Lower bounds from smaller clusters, for charges (+3, −2, −2, +3, −2) of masses (∞, 10, 3, 1.5, 1)

Five point charges move in continuous three-dimensional space, with H = Σ pᵢ²/2mᵢ + Σᵢ<ⱼ qᵢqⱼ/rᵢⱼ and ħ = 1. Particles 1 to 5 have charges +3, −2, −2, +3, −2 and masses ∞, 10, 3, 1.5, 1. E is the bottom of the spectrum. Labels such as 12 name groups of particles. Bound E by splitting H.

Bounds are rounded outwards (lower ones down, upper ones up). Gaps, and percentages of them, come from the printed numbers.

If H is split into pieces, E is at least the sum of their ground energies. An attraction −g/r with kinetic energy νk²/2, where the momentum k is conjugate to the separation, has the ground energy −g²/(2ν). An isolated pair has ν = 1/mᵢ + 1/mⱼ:
attracting pairs | g | ν | energy alone
12 | 6 | 0.1 | −180
13 | 6 | 1/3 | −54
15 | 6 | 1 | −18
24 | 6 | 23/30 | −23.48
34 | 6 | 1 | −18
45 | 6 | 5/3 | −10.8

Drop the repulsions (14, 23, 25, 35) and divide each particle's kinetic energy equally among its attractions. Rounded down, the pairs get ν₁₂ = 0.05; ν₁₃ = 1/6; ν₁₅ = 0.5; ν₂₄ = 0.2722; ν₃₄ = 7/18; ν₄₅ = 13/18, so E ≥ −½[36/0.05 + 36/(1/6) + 36/0.5 + 36/0.2722 + 36/(7/18) + 36/(13/18)] ≥ −641.34. Better, particle 2 gives all to 12; 3 gives all to 13; 4 gives 0.5 to 24 and 0.5 to 34; 5 gives 0.5 to 15 and 0.5 to 45. Then ν₁₂ = 0.1; ν₁₃ = ν₂₄ = ν₃₄ = 1/3; ν₁₅ = ν₄₅ = 0.5, and E ≥ −½[36/0.1 + 3 × 36/(1/3) + 2 × 36/0.5] = −414.00.

Any combination Σcₙpₙ with cⱼ − cᵢ = 1 (and c₁ = 0) is conjugate to the separation of i and j. A semidefinite program picks
k₁₂ = p₂ + 0.02p₃ + 0.163p₄ + 0.035p₅, ν₁₂ = 0.0988
k₁₃ = 0.002p₂ + p₃ + 0.197p₄ + 0.051p₅, ν₁₃ = 0.285
k₁₅ = 0.001p₂ + 0.011p₃ + 0.07p₄ + p₅, ν₁₅ = 0.617
k₂₄ = −0.048p₂ + 0.093p₃ + 0.952p₄ + 0.154p₅, ν₂₄ = 0.412
k₃₄ = 0.007p₂ − 0.307p₃ + 0.693p₄ + 0.106p₅, ν₃₄ = 0.461
k₄₅ = −0.003p₂ − 0.024p₃ − 0.278p₄ + 0.722p₅, ν₄₅ = 0.701
To three decimals, Σνk² is 0.1p₂² + 0.333p₃² + 0.666p₄² + 0.998p₅² + 0.001p₂·p₄, and twice the kinetic energy is 0.1p₂² + 0.333p₃² + 0.667p₄² + p₅². Unrounded, the latter minus the former is positive semidefinite. So E ≥ −½[36/0.0988 + 36/0.285 + 36/0.617 + 36/0.412 + 36/0.461 + 36/0.701] ≥ −382.94.

A triple can also keep part of a repulsion. Each takes a positive part of the kinetic form, which fixes its three ν (rounded here, with their shares of the isolated values; the rest of each is spent in triples that lack that pair). Its energy is at least inf (hφ)/φ for its Hamiltonian h and any φ > 0 (Barta). Here log φ is a polynomial of 255 terms in compactified distances, and Bernstein expansions verify the infimum. With optimized shares:
123: potential −2.28/r₁₂ − 4.38/r₁₃ + 4/r₂₃, with ν₁₂ = 0.03783 (38%), ν₁₃ = 0.13797 (41%), ν₂₃ = 0.13856 (32%). Its pair 13 alone would have −69.52, and the triple is above −69.946.
125: potential −1.02/r₁₂ − 4.92/r₁₅ + 4/r₂₅, with ν₁₂ = 0.01695 (17%), ν₁₅ = 0.37952 (38%), ν₂₅ = 0.36988 (34%). Its pair 15 alone would have −31.89, and the triple is above −33.867.
124: potential −2.7/r₁₂ − 6/r₂₄ + 5.94/r₁₄, with ν₁₂ = 0.04520 (45%), ν₂₄ = 0.22322 (29%), ν₁₄ = 0.08529 (13%). Its pair 12 alone would have −80.64, and the triple is above −81.313.
134: potential −1.62/r₁₃ − 2.94/r₃₄ + 2.25/r₁₄, with ν₁₃ = 0.1743 (52%), ν₃₄ = 0.4475 (45%), ν₁₄ = 0.0895 (13%). Its pair 34 alone would have −9.658, and the triple is above −9.733.
345: potential −3.06/r₃₄ − 4.8/r₄₅ + 4/r₃₅, with ν₃₄ = 0.4763 (48%), ν₄₅ = 0.9925 (60%), ν₃₅ = 0.2225 (17%). Its pair 45 alone would have −11.61, and the triple is above −11.690.
145: potential −1.08/r₁₅ − 1.2/r₄₅ + 0.81/r₁₄, with ν₁₅ = 0.3481 (35%), ν₄₅ = 0.3745 (22%), ν₁₄ = 0.0038 (0.57%). Its pair 45 alone would have −1.923, and the triple is above −2.714.
No attraction goes to 135, 234 or 245. So E ≥ −69.946 − 33.867 − 81.313 − 9.733 − 11.690 − 2.714 ≥ −209.27.

From above, 300 correlated Gaussians give E ≤ −201.92, in ball arithmetic. Relative to that energy:
pieces | E ≥ | gap | seconds
pairs, equal shares | −641.34 | 218% | –
pairs, tuned shares | −414.00 | 105% | –
pairs, mixed momenta | −382.94 | 90% | 0.04
triples | −209.27 | 3.6% | 130
Thus −209.27 ≤ E ≤ −201.92, from the row for triples. Triples close 96% of the gap that pairs leave.

The rest is uncertified. The triples' own trial energies add up to −206.02, so up to about 44% of their gap comes from bounding them, and the rest from the splitting. With the repulsions dropped, the best triples would give about −375. In the Gaussian state the repulsion is 22.1 (14), 15.0 (23), 9.60 (25) and 8.56 (35), or 31% of the pairs' gap of 181.02. Each triple's mean in that state exceeds its bound. The last column is the loss, relative to |E|, of the best splitting without that triple and its copies.
triple | mean | excess, over all copies | loss without it
123 | −68.996 | 0.950 | 20%
125 | −31.348 | 2.519 | 7.6%
124 | −80.121 | 1.192 | 16%
134 | −8.674 | 1.059 | 3.1%
345 | −10.678 | 1.012 | 5.8%
145 | −2.108 | 0.606 | under 0.5%

The relaxations' optimal ⟨1/r⟩, beside the Gaussian state's:
pairs | coupling | pairs' optimum | triples' optimum | Gaussians
12 | −6 | 60.7 | 58 | 59.9
13 | −6 | 21.1 | 5.7 | 3.86
14 | +9 | dropped | 2.3 | 2.46
15 | −6 | 9.72 | 3.1 | 2.41
23 | +4 | dropped | 4.5 | 3.76
24 | −6 | 14.6 | 3.0 | 2.46
25 | +4 | dropped | 2.7 | 2.40
34 | −6 | 13.0 | 5.2 | 5.23
35 | +4 | dropped | 2.1 | 2.14
45 | −6 | 8.56 | 3.2 | 2.67